Counting the levels of a linear potential with a Yukawa centre

In the continuum in three dimensions, H = −∇² + V(r) (ħ = 1, mass ½), with V(r) = r − 4e^(−0.5r)/r. For E = 7.5, 6 and 4.5, limit the number N(ℓ) of levels below E with angular momentum ℓ, and the total Σ(2ℓ + 1)N(ℓ).

Limits and their constants are rounded outwards to the digits shown (lower ones down, upper ones up), before being turned into whole counts. The tables' limits and the percentages come from the printed numbers.

In t = ln r, N(ℓ) counts the levels of −d²/dt² − q below −λ², where λ = ℓ + ½ and q = r²(E − V). At E = 7.5, q = 7.5r² − r³ + 4r e^(−0.5r), which peaks at r ≈ 5.0 and vanishes at 7.51. As q ≤ 64.15 ≤ 8.5², only ℓ ≤ 7 can count (Hardy). Each nodal interval needs its own share of ∫q₊^p dt, where q₊ = max(q, 0) (Bargmann for p = 1, otherwise Glaser–Martin–Grosse–Thirring):
∫q₊ dt ≈ 78.125, times 1/2, gives N ≤ 39.07/λ
∫q₊² dt ≈ 3279.8, times 3/16, gives N ≤ 615.0/λ³
∫q₊⁴ dt ≈ 9215800, times 945/8192, gives N ≤ 1064000/λ⁷
∫√q₊ dt ≈ 16.273, times 2/π, gives N ≤ 10.36, as V is monotonic (Calogero–Cohn)
Solvable wells in t, with y ∝ r^b, give both limits. Morse's c + A(2y − y²) has ⌈(√A − √(λ² − c))/|b| − ½⌉ levels. A negative count means none. Interval arithmetic proves:
(a) Aimed at ℓ = 0, y = (r/5)² allows q ≥ 64(2y − y²), so N ≥ ⌈3.500 − λ/2⌉.
(b) Aimed at ℓ = 0, y = (r/5)^(3/2) allows q ≤ 0.1 + 65(2y − y²), so N ≤ ⌈4.875 − 2√(λ² − 0.1)/3⌉.
The table has the three integral limits that depend on λ, which are to be rounded down, and the lettered ones, which are to be rounded up. Then come the range that all the limits prove, Calogero and Cohn's included, and the true N from a validated node count.
ℓ | p=1 | p=2 | p=4 | (a) | (b) | proved | N
0 | 78.2 | 4920 | 137000000 | 3.25 | 4.62 | 4–5 | 5
1 | 26.1 | 183 | 62300 | 2.75 | 3.90 | 3–4 | 4
2 | 15.7 | 39.4 | 1750 | 2.25 | 3.23 | 3–4 | 3
3 | 11.2 | 14.4 | 166 | 1.75 | 2.56 | 2–3 | 3
4 | 8.69 | 6.75 | 28.5 | 1.25 | 1.89 | 2 | 2
5 | 7.11 | 3.70 | 6.99 | 0.75 | 1.22 | 1–2 | 1
6 | 6.02 | 2.24 | 2.18 | 0.25 | 0.55 | 1 | 1
7 | 5.21 | 1.46 | 0.80 | −0.25 | −0.12 | 0 | 0
The total, 95, is bracketed by 4 + 9 + 15 + 14 + 18 + 11 + 13 = 84 and 5 + 12 + 20 + 21 + 18 + 22 + 13 = 111. For ℓ ≤ 7, Bargmann alone allows 610, and all the integrals 273. Numerically, as λ rises from ½, N drops at λ ≈ 0.77, 2.22, 3.83, 5.49 and 7.17. These have Σλ ≈ 19.48 and Σλ³ ≈ 601.7, which are 50% and 98% of their Lieb–Thirring limits, 39.07 and 615.0.

At E = 6, q = 6r² − r³ + 4r e^(−0.5r), which peaks at r ≈ 4.0 and vanishes at 6.03. As q ≤ 34.18 ≤ 6.5², only ℓ ≤ 5 can count. The integrals are about 43.605, 965.39, 765980 and 12.564, so N ≤ 21.81/λ, 181.1/λ³, 88370/λ⁷ and 7.999.
(a) Aimed at ℓ = 0, y = (r/4)² allows q ≥ 34(2y − y²), so N ≥ ⌈2.415 − λ/2⌉.
(b) Aimed at ℓ = 0, y = (r/4)^(3/2) allows q ≤ 0.19 + 35(2y − y²), so N ≤ ⌈3.445 − 2√(λ² − 0.19)/3⌉.
ℓ | p=1 | p=2 | p=4 | (a) | (b) | proved | N
0 | 43.7 | 1450 | 11400000 | 2.16 | 3.29 | 3–4 | 4
1 | 14.6 | 53.7 | 5180 | 1.66 | 2.49 | 2–3 | 3
2 | 8.73 | 11.6 | 145 | 1.16 | 1.81 | 2 | 2
3 | 6.24 | 4.23 | 13.8 | 0.66 | 1.13 | 1–2 | 1
4 | 4.85 | 1.99 | 2.37 | 0.16 | 0.46 | 1 | 1
5 | 3.97 | 1.09 | 0.59 | −0.34 | −0.21 | 0 | 0
The total, 39, is bracketed by 3 + 6 + 10 + 7 + 9 = 35 and 4 + 9 + 10 + 14 + 9 = 46.

At E = 4.5, q = 4.5r² − r³ + 4r e^(−0.5r), which peaks at r ≈ 3.0 and vanishes at 4.59. As q ≤ 16.19 ≤ 4.5², only ℓ ≤ 3 can count. The integrals are about 22.363, 232.11, 41018 and 9.3846, so N ≤ 11.19/λ, 43.53/λ³, 4732/λ⁷ and 5.98.
(a) Aimed at ℓ = 2, y = (r/2.7)^(3/2) allows q ≥ −4.55 + 20(2y − y²), so N ≥ ⌈2.481 − 2√(λ² + 4.55)/3⌉.
(b) Aimed at ℓ = 0, y = (r/2.1)^(3/2) allows q ≥ −0.12 + 11(2y − y²), so N ≥ ⌈1.711 − 2√(λ² + 0.12)/3⌉.
(c) Aimed at ℓ = 0, y = (r/3)^(3/2) allows q ≤ 0.22 + 20(2y − y²), so N ≤ ⌈2.482 − 2√(λ² − 0.22)/3⌉.
ℓ | p=1 | p=2 | p=4 | (a) | (b) | (c) | proved | N
0 | 22.4 | 349 | 606000 | 1.02 | 1.30 | 2.37 | 2–3 | 3
1 | 7.46 | 12.9 | 277 | 0.74 | 0.68 | 1.54 | 1–2 | 2
2 | 4.48 | 2.79 | 7.76 | 0.29 | 0.02 | 0.85 | 1 | 1
3 | 3.20 | 1.02 | 0.74 | −0.26 | −0.64 | 0.17 | 0 | 0
The total, 14, is bracketed by 2 + 3 + 5 = 10 and 3 + 6 + 5 = 14.